Handy–Bessis bounds for the asymmetric double well x⁸ + 2x⁶ − 2x³ + 0.5x

A particle on the whole line has H = p² + V, with V = x⁸ + 2x⁶ − 2x³ + 0.5x and ħ = 2m = 1. V has a local minimum of −0.0951 at x ≈ −0.282; a local minimum of −0.0454 at x ≈ 0.679; a local maximum of 0.0975 at x ≈ 0.297. Bound the lowest level, E₀.

Bounds, including derived ones, are rounded outwards (lower ones down, upper ones up). Widths come from the printed numbers.

The lowest state has no node, so μₜ = ∫xᵗψ dx are the moments of a positive measure. For a test function h, (H − E)h = R with
  R = −h″ + (x⁸ + 2x⁶ − 2x³ + 0.5x − E)h.
At E = E₀, ∫Rψ dx = 0. Taking h = xᵗ gives
  μₜ₊₈ + 2μₜ₊₆ − 2μₜ₊₃ + 0.5μₜ₊₁ − Eμₜ − t(t − 1)μₜ₋₂ = 0
With μ₀ = 1, in terms of E, μ₁, μ₂, μ₃, μ₄, μ₅, μ₆ and μ₇,
  μ₈ = E − 0.5μ₁ + 2μ₃ − 2μ₆
  μ₉ = Eμ₁ − 0.5μ₂ + 2μ₄ − 2μ₇
  μ₁₀ = 2 − 2E + μ₁ + Eμ₂ − 4.5μ₃ + 2μ₅ + 4μ₆
  μ₁₁ = 6μ₁ − 2Eμ₁ + μ₂ + Eμ₃ − 4.5μ₄ + 2μ₆ + 4μ₇

Their Hankel matrix must be positive. For instance,
  μ₆μ₈ − μ₇² = Eμ₆ − 0.5μ₁μ₆ + 2μ₃μ₆ − 2μ₆² − μ₇² ≥ 0
Where that fails, some h has R > 0, which the integral above forbids at E₀. At E = 1,
  h = x⁴ − 0.5x³ − 5x² + x + 7.1
  h″ = 12x² − 3x − 10
  R = x¹² − 0.5x¹¹ − 3x¹⁰ − 2.9x⁸ + 15.2x⁶ + 10.5x⁵ − 3.25x⁴ − 16.2x³ − 6.5x² + 5.55x + 2.9
R is positive, with minimum 0.13 at x ≈ −0.577. As h > 0 too, the local energy E + R/h exceeds E, and E₀ > 1 (Barta).
At E = 2,
  h = x⁶ − 10x⁴ + x³ + 36x² − 3x − 37
  h″ = 30x⁴ − 120x² + 6x + 72
  R = x¹⁴ − 8x¹² + x¹¹ + 16x¹⁰ − 3x⁹ + 35x⁸ + 14.5x⁷ − 78x⁶ − 77x⁵ − 3.5x⁴ + 90x³ + 46.5x² − 18.5x + 2
R is positive, with minimum 0.56 at x ≈ 0.142. Here h changes sign at x ≈ −1.23 and 1.36. Kept only where h < 0, so that hR < 0, the test function is a trial state of energy below E, so E₀ < 2.
The table has the best bounds found as more moments are used, each with an exactly checked h. Diagonalization guides the search for E. The interval's width is relative to the first excitation energy, E₁ − E₀ ≈ 4.24.

moments up to | matrix size | E₀ | width | seconds
x⁸ | 5 | ≥ −0.2 | — | 0.02
x¹⁰ | 6 | ≥ −0.2 | — | 0.02
x¹² | 7 | ≥ 1.09 | — | 0.03
x¹⁴ | 8 | [1.24, 1.90] | 0.16 | 0.04
x¹⁶ | 9 | [1.31, 1.60] | 0.068 | 0.04
x²⁰ | 11 | [1.478, 1.537] | 0.014 | 0.05
x²⁴ | 13 | [1.483, 1.4929] | 0.0023 | 0.08
x²⁸ | 15 | [1.48997, 1.4912] | 2.9×10⁻⁴ | 0.1
x³² | 17 | [1.49028, 1.49045] | 4.0×10⁻⁵ | 0.2
x⁴⁰ | 21 | [1.4903764, 1.4903808] | 1.0×10⁻⁶ | 0.5

Any positive factor may multiply both the measure and the test function, which changes the recursion. With moments up to x¹⁶, and factors scaled to the diagonalized state's size:

factor | E₀ | width
exp(−0.4x²) | [1.40, 1.63] | 0.054
exp(−x²) | [1.43, 1.66] | 0.054
exp(−3x²) | [1.42, 1.70] | 0.066
exp(−0.4x⁴) | [1.452, 1.63] | 0.042
exp(−x⁴) | ≤ 1.81 | —
exp(−2x⁴) | ≤ 2.3 | —

With the factor exp(−0.4x⁴),
  R = −h″ + 3.2x³h′ + (x⁸ − 0.56x⁶ − 2x³ + 4.8x² + 0.5x − E)h
  μₜ₊₈ − 0.56μₜ₊₆ − 2μₜ₊₃ + 1.6(2t + 3)μₜ₊₂ + 0.5μₜ₊₁ − Eμₜ − t(t − 1)μₜ₋₂ = 0
At E = 1.44,
  h = x⁸ + 0.3x⁷ − 5x⁶ − 1.3x⁵ + 11x⁴ + 1.3x³ − 17.8x² + 2.3x + 24.6
  h′ = 8x⁷ + 2.1x⁶ − 30x⁵ − 6.5x⁴ + 44x³ + 3.9x² − 35.6x + 2.3
  h″ = 56x⁶ + 12.6x⁵ − 150x⁴ − 26x³ + 132x² + 7.8x − 35.6
  R = x¹⁶ + 0.3x¹⁵ − 5.56x¹⁴ − 1.468x¹³ + 13.8x¹² + 0.028x¹¹ + 5.84x¹⁰ + 20.232x⁹ − 84.122x⁸ − 53.26x⁷ + 127.774x⁶ + 49.092x⁵ − 69.15x⁴ − 15.572x³ + 12.862x² + 1.188x + 0.176
R is positive, with minimum 0.15 at x ≈ −0.0436. Also h > 0, so E₀ > 1.44.
At E = 1.7,
  h = x⁶ + 0.3x⁵ − 4x⁴ − 0.3x³ + 9x² − x − 12.4
  h′ = 6x⁵ + 1.5x⁴ − 16x³ − 0.9x² + 18x − 1
  h″ = 30x⁴ + 6x³ − 48x² − 1.8x + 18
  R = x¹⁴ + 0.3x¹³ − 4.56x¹² − 0.468x¹¹ + 11.24x¹⁰ − 2.832x⁹ + 5.96x⁸ + 15.3x⁷ − 64.406x⁶ − 24.83x⁵ + 79.45x⁴ + 15.81x³ − 27.32x² − 2.7x + 3.08
R is positive, with minimum 0.11 at x ≈ 0.448. Here h changes sign at x ≈ ±1.55, so E₀ < 1.7.

moments up to | E₀ with this factor | width | seconds
x⁸ | ≥ −0.1 | — | 0.03
x¹⁰ | [−0.1, 2.6] | 0.64 | 0.03
x¹² | [1.11, 2.6] | 0.35 | 0.04
x¹⁴ | [1.13, 1.64] | 0.12 | 0.05
x¹⁶ | [1.452, 1.63] | 0.042 | 0.07
x²⁰ | [1.4866, 1.500] | 0.0032 | 0.1
x²⁴ | [1.49012, 1.4911] | 2.3×10⁻⁴ | 0.2
x²⁸ | [1.490358, 1.490419] | 1.4×10⁻⁵ | 0.2
x³² | [1.4903763, 1.4903795] | 7.5×10⁻⁷ | 0.3
x⁴⁰ | [1.49037753, 1.49037755] | 4.7×10⁻⁹ | 0.4

E₀ is concave in the coefficient of x in V, with slope ⟨x⟩. The same method gives E₀ ≥ 1.4747644 at 0.3 and E₀ ≥ 1.5016553 at 0.7. The chords to E₀ ≤ 1.49037755 at 0.5 put ⟨x⟩ in [0.056, 0.079], and diagonalization gives 0.067.

Perturbation theory about the oscillator 4x², whose lowest state is exp(−x²), multiplies that state by 1 + h₁ + h₂ + …, with
  h₁ = (192x + 93x² + 256x³ − 450x⁴ − 240x⁶ − 48x⁸)/1536
Its partial sums, of the terms as rounded, compare with the best bounds on E₀ as follows.

order | energy term | sum | (sum − nearer bound)/(E₁ − E₀)
0 and 1 | 481/256 ≈ 1.879 | 1.879 | 0.092
2 | ≈ −4.246 | −2.367 | −0.91
3 | ≈ 122.854 | 120.487 | 28

Let E* be the lowest level for V = x⁸ + 2x⁶ − 2x³ + 0.25x. With test functions exp(−0.4x⁴) h,
  R = −h″ + 3.2x³h′ + (x⁸ − 0.56x⁶ − 2x³ + 4.8x² + 0.25x − E)h
  μₜ₊₈ − 0.56μₜ₊₆ − 2μₜ₊₃ + 1.6(2t + 3)μₜ₊₂ + 0.25μₜ₊₁ − Eμₜ − t(t − 1)μₜ₋₂ = 0
  μ₈ = E − 0.25μ₁ − 4.8μ₂ + 2μ₃ + 0.56μ₆
  μ₉ = Eμ₁ − 0.25μ₂ − 8μ₃ + 2μ₄ + 0.56μ₇
  μ₁₀ = (5000 + 1400E − 350μ₁ − 6720μ₂ + 2500Eμ₂ + 2175μ₃ − 28000μ₄ + 5000μ₅ + 784μ₆)/2500
At E = 1,
  h = x⁴ − 3x² + x + 5.8
  h′ = 4x³ − 6x + 1
  h″ = 12x² − 6
  R = x¹² − 3.56x¹⁰ + x⁹ + 7.48x⁸ − 2.56x⁷ + 14.352x⁶ + 6.25x⁵ − 36.6x⁴ − 4.35x³ + 19.09x² + 0.45x + 0.2
R is positive, with minimum 0.20 at x ≈ −0.0117. Also h > 0, so E* > 1.
At E = 1.7,
  h = x⁶ − 4x⁴ + 0.4x³ + 9x² − 2x − 12.6
  h′ = 6x⁵ − 16x³ + 1.2x² + 18x − 2
  h″ = 30x⁴ − 48x² + 2.4x + 18
  R = x¹⁴ − 4.56x¹² + 0.4x¹¹ + 11.24x¹⁰ − 4.224x⁹ + 6.36x⁸ + 9.37x⁷ − 65.844x⁶ − 13.24x⁵ + 81.7x⁴ + 10.77x³ − 28.28x² − 2.15x + 3.42
R is positive, with minimum 0.31 at x ≈ 0.457. Here h changes sign at x ≈ −1.47 and 1.62, so E* < 1.7.
Moments up to x⁴⁰ put E* in [1.47018478, 1.47018480], and E* − E₀ in [−0.02019277, −0.02019273].